A massless particle in a harmonic trap with a Gaussian dimple in two dimensions: local-energy bounds for a nonlocal operator

In the continuum in two dimensions (ħ = c = 1), H = |p| + V(r), where |p| = √(−∇²) and V = r²/2 − 20e^(−0.5r²). Bound the lowest level E for m = 0, |m| = 1 and |m| = 3. Gaps are relative to the kinetic energy.

Bounds are rounded outwards (lower ones down, upper ones up). Gaps come from the printed numbers.

Dividing out r^|m| turns each sector into the radial problem in D = 2 + 2|m| dimensions. The kernel of |p| is negative off the diagonal, so Barta's inequality survives: E ≥ inf L, with L = V + (|p|ψ)/ψ, for any positive ψ. Take ψ = z^h Q(z), with z = a²/(a² + r²), h = (D + 1)/2 and a polynomial Q. Since z^h is the Poisson kernel, |p| acts on it by a derivative in a, and further derivatives give |p|z^(h+j) = z^h Tⱼ(z)/a, with T₀ = 2hz − 1 and Tⱼ₊₁ = Tⱼ + [Tⱼ/2 − (1 − z)(hTⱼ + zTⱼ′)]/(h + j). For each number of terms, a is chosen anew and linear programs choose Q, which is rounded to integers, and interval arithmetic proves each infimum. The tables show L at a few radii, the Ritz upper bound from the same functions, and the gap between the two bounds.

For m = 0, D = 2, and the recursion starts with T₀ = −1 + 3z, T₁ = −1/3 − 2z + 5z², T₂ = −1/5 − 3z/5 − 3z² + 7z³ and T₃ = −1/7 − 12z/35 − 6z²/7 − 4z³ + 9z⁴.
- a = 0.5 and Q = 1 give L = V + (−2 + 6z) ≥ −16.74, tightest at r ≈ 0.37. This ψ has ⟨|p|⟩ = 2 and ⟨V⟩ ≈ −17.9499.
- a = 0.4 and Q = 21 − 10z give L = V + (−265 + 1245z − 750z²)/(6Q) ≥ −16.62, tightest at r ≈ 0.40.
- a = 1 and Q = 14 − 54z + 65z² give L = V + (−9 + 111z − 465z² + 455z³)/Q ≥ −16.325, tightest at r ≈ 0.21 and 0.75.
- a = 0.8 and Q = 20 − 145z + 459z² − 190z³ give L = V + (−3814 + 14673z − 203610z² + 417165z³ − 179550z⁴)/(84Q) ≥ −16.292, tightest at r ≈ 0 and 0.44.
- a = 0.8 and Q = 42 − 36z − 436z² + 5703z³ − 5905z⁴ + 1831z⁵ give L ≥ −16.2817, tightest at r ≈ 0.21 and 0.53.
terms | L(0.06) | L(0.2) | L(0.4) | L(0.8) | L(2) | lower | upper | gap | lower bound's time
1 | −16.05 | −16.41 | −16.72 | −14.52 | −2.35 | −16.74 | −15.949 | 33% | 7 ms
2 | −16.47 | −16.37 | −16.61 | −14.61 | −2.47 | −16.62 | −16.101 | 21% | 0.1 s
3 | −16.321 | −16.323 | −16.312 | −16.312 | −1.01 | −16.325 | −16.2633 | 2.5% | 0.2 s
4 | −16.289 | −16.281 | −16.290 | −16.199 | −7.407 | −16.292 | −16.2787 | 0.55% | 0.2 s
6 | −16.2778 | −16.2815 | −16.2799 | −16.2618 | −12.239 | −16.2817 | −16.27933 | 0.098% | 0.2 s
With up to eight terms Ritz reaches −16.27933, which leaves a gap of 0.098% of the kinetic energy, itself about 2.42.

For |m| = 1, D = 4, and the recursion starts with T₀ = −1 + 5z, T₁ = −1/5 − 2z + 7z², T₂ = −3/35 − 3z/7 − 3z² + 9z³ and T₃ = −1/21 − 4z/21 − 2z²/3 − 4z³ + 11z⁴.
- a = 0.6 and Q = 1 give L = V + (−5 + 25z)/3 ≥ −14.31, tightest at r ≈ 0.45. This ψ has ⟨|p|⟩ = 10/3 and ⟨V⟩ ≈ −16.868.
- a = 0.8 and Q = 1 + 3276z give L = V + (−3281 − 32735z + 114660z²)/(4Q) ≥ −14.21, tightest at r ≈ 0.36.
- a = 1 and Q = 9 − 39z + 50z² give L = V + (−192 + 3555z − 14805z² + 15750z³)/(35Q) ≥ −13.915, tightest at r ≈ 0.41.
- a = 1.2 and Q = 333 − 3040z + 10895z² − 18395z³ + 13973z⁴ − 2080z⁵ give L ≥ −13.8797, tightest at r ≈ 0.38 and 0.79.
- With four terms the search removed under 15% of the error, so no bound is listed.
terms | L(0.08) | L(0.25) | L(0.5) | L(1) | L(2.5) | lower | upper | gap | lower bound's time
1 | −13.41 | −13.92 | −14.27 | −11.09 | 1.03 | −14.31 | −13.534 | 20% | 4 ms
2 | −14.02 | −14.16 | −14.08 | −11.36 | −2.12 | −14.21 | −13.838 | 9.4% | 90 ms
3 | −13.852 | −13.892 | −13.907 | −13.731 | 2.61 | −13.915 | −13.8615 | 1.3% | 0.1 s
6 | −13.8712 | −13.8772 | −13.8783 | −13.8389 | 1.77 | −13.8797 | −13.87646 | 0.082% | 0.3 s
With up to eight terms Ritz reaches −13.87648, which leaves a gap of 0.081% of the kinetic energy, itself about 3.97.

For |m| = 3, D = 8, and the recursion starts with T₀ = −1 + 9z, T₁ = −1/9 − 2z + 11z², T₂ = −1/33 − 3z/11 − 3z² + 13z³ and T₃ = −5/429 − 12z/143 − 6z²/13 − 4z³ + 15z⁴.
- a = 0.8 and Q = 1 give L = V + (−5 + 45z)/4 ≥ −10.69, tightest at r ≈ 0.49. This ψ has ⟨|p|⟩ = 5 and ⟨V⟩ ≈ −14.6018.
- a = 0.8 and Q = 1 + 3931z give L = V + (−19700 − 353385z + 1945845z²)/(36Q) ≥ −10.45, tightest at r ≈ 0.61.
- a = 1 and Q = 5 − 29z + 48z² give L = V + (−320 + 8901z − 45837z² + 61776z³)/(99Q) ≥ −10.231, tightest at r ≈ 0.62.
- a = 1 and Q = 8 − 43z + 72z² − 23z³ give L = V + (−6610 + 180558z − 873081z² + 1323036z³ − 444015z⁴)/(1287Q) ≥ −10.195, tightest at r ≈ 0.54.
terms | L(0.12) | L(0.4) | L(0.8) | L(1.5) | L(4) | lower | upper | gap | lower bound's time
1 | −10.10 | −10.63 | −9.83 | −4.13 | 7.18 | −10.69 | −9.601 | 17% | 4 ms
2 | −9.04 | −10.06 | −10.11 | −5.45 | 2.44 | −10.45 | −10.138 | 5.0% | 80 ms
3 | −9.734 | −10.090 | −10.153 | −7.339 | 8.16 | −10.231 | −10.1571 | 1.2% | 0.1 s
4 | −10.037 | −10.168 | −10.142 | −4.648 | 8.16 | −10.195 | −10.1576 | 0.59% | 0.2 s
With up to eight terms Ritz reaches −10.1601, which leaves a gap of 0.55% of the kinetic energy, itself about 6.30.

The step from m = 0 to |m| = 1 is between 2.3996 and 2.4053.